Lowest level of a hexomino with hard, free and attractive walls

A · B ·
C D E F

In the union of these 6 unit squares, a particle has the energy ∫|∇ψ|² + ∮αψ², so that ∂ψ/∂n + αψ = 0 on the boundary. Here α = −2 along the bottom of CDEF, the top of A and the right of F; α = 0 (free, or Neumann) along the right of A, the top of B and the top of F; and α = ∞ (hard, ψ = 0) on every other wall. Bound the lowest eigenvalue λ, in the continuum, and decide its sign. Where is the coarse lower bound's slack?

Bounds are rounded outwards (lower ones down, upper ones up). Gaps come from the printed numbers.

Along a straight run of squares, the energy per unit probability is at least the lowest level of an interval with the same length and end coefficients.

direction | runs | length | α at the ends | level ≥
along x | A | 1 | 0, ∞ | 2.4674
along x | B | 1 | ∞, ∞ | 9.8696
along x | CDEF | 4 | −2, ∞ | −4.0000
along y | AC | 2 | −2, −2 | −4.2657
along y | BE | 2 | −2, 0 | −4.0054
along y | D | 1 | −2, ∞ | −3.6673
along y | F | 1 | −2, 0 | −4.2657

No square's two runs are cheaper than C's, so slicing gives λ ≥ −8.2657.

From above, try a piecewise bilinear ψ with these corner values:

 0  0  0  0  ·
 0  0  0  0  4
 0  0  0  2 17

Summed over A to F, ∫|∇ψ|² = (0 + 0 + 0 + 0 + 16 + 1000)/6 = 508/3 and ∫ψ² = (0 + 0 + 0 + 0 + 16 + 1660)/36 = 419/9. The integral of ψ² is 704/3 where α = −2. So λ ≤ −2700/419 ≤ −6.443.

Hersch's method gives each shared edge its own number p, and adds p∫ψ² over that edge to the energy on one side and −p∫ψ² on the other, which changes nothing in total. Each square then separates into intervals with these Robin coefficients at their ends (α at walls), and λ is at least the lowest square's level. The table gives each interval's two coefficients and its ground state, with rounded constants and coordinates measured within the square, and adds up the exact levels, each rounded down.

square | x ends: ground state | y ends: ground state | level ≥
A | (∞, 0): sin(πx/2) | (−3.23, −2): cosh(3.27(1−y) − 0.71) | 2.4674 − 10.6867 = −8.2193
B | (∞, ∞): sin(πx) | (−4.25, 0): cosh(4.25(1−y)) | 9.8696 − 18.0772 = −8.2076
C | (∞, −2.14): sinh(2.07x) | (−2, 3.23): sinh(1.98(1−y) + 0.71) | −4.2989 − 3.9279 = −8.2268
D | (2.14, −2.14): exp(2.14x) | (−2, ∞): sinh(1.92(1−y)) | −4.5796 − 3.6673 = −8.2469
E | (2.14, −2.09): sinh(2.09x + 2.2) | (−2, 4.25): sinh(1.97(1−y) + 0.50) | −4.3649 − 3.8881 = −8.2530
F | (2.09, −2): sinh(2.00x + 1.9) | (−2, 0): cosh(2.07(1−y)) | −3.9935 − 4.2657 = −8.2592

Hence λ ≥ −8.2592, set by F. Subdividing tightens this. Each row below uses the optimal p on its grid for the lower bound, and Rayleigh–Ritz with piecewise biquadratic functions for the upper one. The best trial state's kinetic energy is 7.37. Graded parts grow as 1:3:5:… from both ends.

parts per side | numbers p | functions | lower | upper | gap/kinetic energy | time
1 | 5 | 26 | −8.2590 | −8.1274 | 1.8% | 9 ms
2 equal | 34 | 102 | −8.2573 | −8.2345 | 0.31% | 10 ms
4 graded | 164 | 398 | −8.2542 | −8.2461 | 0.11% | 30 ms
8 graded | 712 | 1566 | −8.2521 | −8.2491 | 0.041% | 0.2 s
16 graded | 2960 | 6206 | −8.2511 | −8.2497 | 0.019% | 0.3 s

The attraction pulls λ below zero, which the bilinear trial state is the first to prove.

With undivided squares, the best p makes all 6 levels equal, and their Lagrange multipliers act as probabilities. On the best trial state the 6 inequalities have a total slack of −8.2497 − (−8.2590) ≈ 0.0093. The shares, uncertified, are:

square | multiplier | trial probability | slack
F | 98.3% | 98.4% | 64.7%
E | 1.7% | 1.6% | 22.4%
B | <0.1% | <0.1% | 12.8%
the other three together | <0.1% | <0.1% | 0.1%